Bounds without integrals for an oscillator with a non-polynomial term in three dimensions

(a) A particle in three dimensions has H = −∇² + V with V = r² + 16/√(1 + r²) (ħ²/2m = 1). E₀ is its lowest energy. Enclose E₀ between the extremes of local energies.
(b) E₀ is its lowest energy with angular momentum ℓ = 2. The rest is as in (a).
(c) E₀ is its lowest energy with angular momentum ℓ = 3. The rest is as in (a).

Bounds are rounded outwards (lower ones down, upper ones up). Gaps and percentages come from the rounded numbers as printed.

(a) The ground state has no node, so work among radial states. Here ∇²ψ = ψ″ + 2ψ′/r, with weight r². Put y = 1/√(1 + r²) ∈ (0, 1], so that y′ = −ry³, r² = 1/y² − 1 and V = 1/y² − 1 + 16y.

The positive function φ = exp(−∫W dr) has the local energy U = Hφ/φ = V + div W − W², where div W = W′ + 2W/r. Barta's inequality gives E₀ ≥ inf U. If φ has finite energy, its energy is an average of U, so E₀ ≤ sup U too.

With W = r(a + by²), U = (1 − a²)/y² + a² − 2ab + 3a − 1 + 16y + (2ab − b² + b)y² + (b² + 2b)y⁴, and inf U is largest near a = 0.817 and b = −2.03. For W = r(17/20 − 41y²/20),
  div W = 51/20 − 41y²/20 − 41y⁴/10 and W² = 289/(400y²) − 1683/400 + 123y²/16 − 1681y⁴/400
  U = 111/(400y²) + 2303/400 + 16y − 779y²/80 + 41y⁴/400
  y²(U − 197/16) = 111/400 − 1311y²/200 + 16y³ − 779y⁴/80 + 41y⁶/400 = (y − 2/5)²[(1 − y)[y(1 − y)(287/1000 + 41y/400) + 11521y/1250 + 31689/25000] + 208/3125] + (1/4)(y − 1/2)² + (963/625000 − 157y/312500) ≥ 0
so E₀ ≥ 197/16 > 12.31.

The same form can make sup U small instead. For W = r(1 − 3y²),
  div W = 3 − 3y² − 6y⁴ and W² = 1/y² − 7 + 15y² − 9y⁴
  U = 9 + 16y − 18y² + 3y⁴
  127/10 − U = 37/10 − 16y + 18y² − 3y⁴ = (y − 1/2)²[(1 − y)(6 + 3y) + 19/4] + 5(y − 9/20)² ≥ 0
so E₀ ≤ 127/10 = 12.7. Here W → ∞ as r → ∞, so φ decays.

So 12.31 ≤ E₀ ≤ 12.70, a gap of 26% of the zero-point energy (1.50). Numerically (uncertified) E₀ ≈ 12.504. On the same scale the lower bound misses it by 13%, and the upper by 13%.

(b) Writing ψ = r²Yf(r), with Y a spherical harmonic, makes f a radial function in 7 dimensions, with ∇²f = f″ + 6f′/r and weight r⁶.

The positive function φ = exp(−∫W dr) has the local energy U = Hφ/φ = V + div W − W², where div W = W′ + 6W/r.

With W = r(a + by²), U = (1 − a²)/y² + a² − 2ab + 7a − 1 + 16y + (2ab − b² + 5b)y² + (b² + 2b)y⁴, and inf U is largest near a = 0.849 and b = −1.10. For W = r(17/20 − 11y²/10),
  div W = 119/20 − 11y²/2 − 11y⁴/5 and W² = 289/(400y²) − 1037/400 + 77y²/25 − 121y⁴/100
  U = 111/(400y²) + 3017/400 + 16y − 429y²/50 − 99y⁴/100
  y²(U − 57/4) = 111/400 − 2683y²/400 + 16y³ − 429y⁴/50 − 99y⁶/100 = (1 − y)[y(y − 2/5)²(27093/2500 + 891y/500 + 99y²/100) + (24433/12500)(y − 3/8)² + 2103/800000 + 1191y/125000] ≥ 0
so E₀ ≥ 57/4 = 14.25.

The same form can make sup U small instead. For W = r(1 − 2y²),
  div W = 7 − 10y² − 4y⁴ and W² = 1/y² − 5 + 8y² − 4y⁴
  U = 11 + 16y − 18y²
  131/9 − U = 32/9 − 16y + 18y² = 18(y − 4/9)² ≥ 0
so E₀ ≤ 131/9 < 14.556. Here W → ∞ as r → ∞, so φ decays.

With W = r(a + by + ky²), U = (1 − a²)/y² − 2ab/y + a² − 2ak − b² + 7a − 1 + (2ab − 2bk + 6b + 16)y + (2ak + b² − k² + 5k)y² + (2bk + b)y³ + (k² + 2k)y⁴, and inf U is largest near a = 1.00, b = −0.550 and k = −0.686. For W = r(1 − 9y/16 − 5y²/8),
  div W = 7 − 27y/8 − 25y²/8 − 9y³/16 − 5y⁴/4 and W² = 1/y² − 9/(8y) − 495/256 + 117y/64 + 339y²/256 − 45y³/64 − 25y⁴/64
  U = 9/(8y) + 2031/256 + 691y/64 − 1139y²/256 + 9y³/64 − 55y⁴/64
  y(U − 43/3) = 9/8 − 4915y/768 + 691y²/64 − 1139y³/256 + 9y⁴/64 − 55y⁵/64 = (y − 2/5)²[y(1 − y)(45/32 + 55y/64) + (174/25 − 7879y/1280)] + (1/8)(y − 3/10)² + 3/20000 + 301y/96000 ≥ 0
so E₀ ≥ 43/3 > 14.333.

So 14.333 ≤ E₀ ≤ 14.556, a gap of 6.5% of the height above the bottom of the well (3.42). Numerically (uncertified) E₀ ≈ 14.4164. On the same scale the lower bounds 14.250 and 14.333 miss it by 4.9% and 2.4%, and the upper by 4.1%.

(c) Writing ψ = r³Yf(r), with Y a spherical harmonic, makes f a radial function in 9 dimensions, with ∇²f = f″ + 8f′/r and weight r⁸.

The positive function φ = exp(−∫W dr) has the local energy U = Hφ/φ = V + div W − W², where div W = W′ + 8W/r.

With W = r(a + by²), U = (1 − a²)/y² + a² − 2ab + 9a − 1 + 16y + (2ab − b² + 7b)y² + (b² + 2b)y⁴, and inf U is largest near a = 0.873 and b = −0.912. For W = r(13/15 − 13y²/15),
  div W = 39/5 − 91y²/15 − 26y⁴/15 and W² = 169/(225y²) − 169/75 + 169y²/75 − 169y⁴/225
  U = 56/(225y²) + 679/75 + 16y − 208y²/25 − 221y⁴/225
  y²(U − 16873/1080) = 56/225 − 35477y²/5400 + 16y³ − 208y⁴/25 − 221y⁶/225 = (y − 3/8)²[(1 − y)(25933/28800 + 150527y/14400 + 1547y²/900 + 221y³/225) + 114307/138240] + (17647/184320)(y − 1/4)² ≥ 0
so E₀ ≥ 16873/1080 > 15.623.

The same form can make sup U small instead. For W = r(1 − 9y²/5),
  div W = 9 − 63y²/5 − 18y⁴/5 and W² = 1/y² − 23/5 + 171y²/25 − 81y⁴/25
  U = 63/5 + 16y − 486y²/25 − 9y⁴/25
  159/10 − U = 33/10 − 16y + 486y²/25 + 9y⁴/25 = (640/33)(y − 33/80)² + 38y²/825 + 9y⁴/25 ≥ 0
so E₀ ≤ 159/10 = 15.9. Here W → ∞ as r → ∞, so φ decays.

So 15.623 ≤ E₀ ≤ 15.900, a gap of 5.8% of the height above the bottom of the well (4.77). Numerically (uncertified) E₀ ≈ 15.7681. On the same scale the lower bound misses it by 3.0%, and the upper by 2.8%.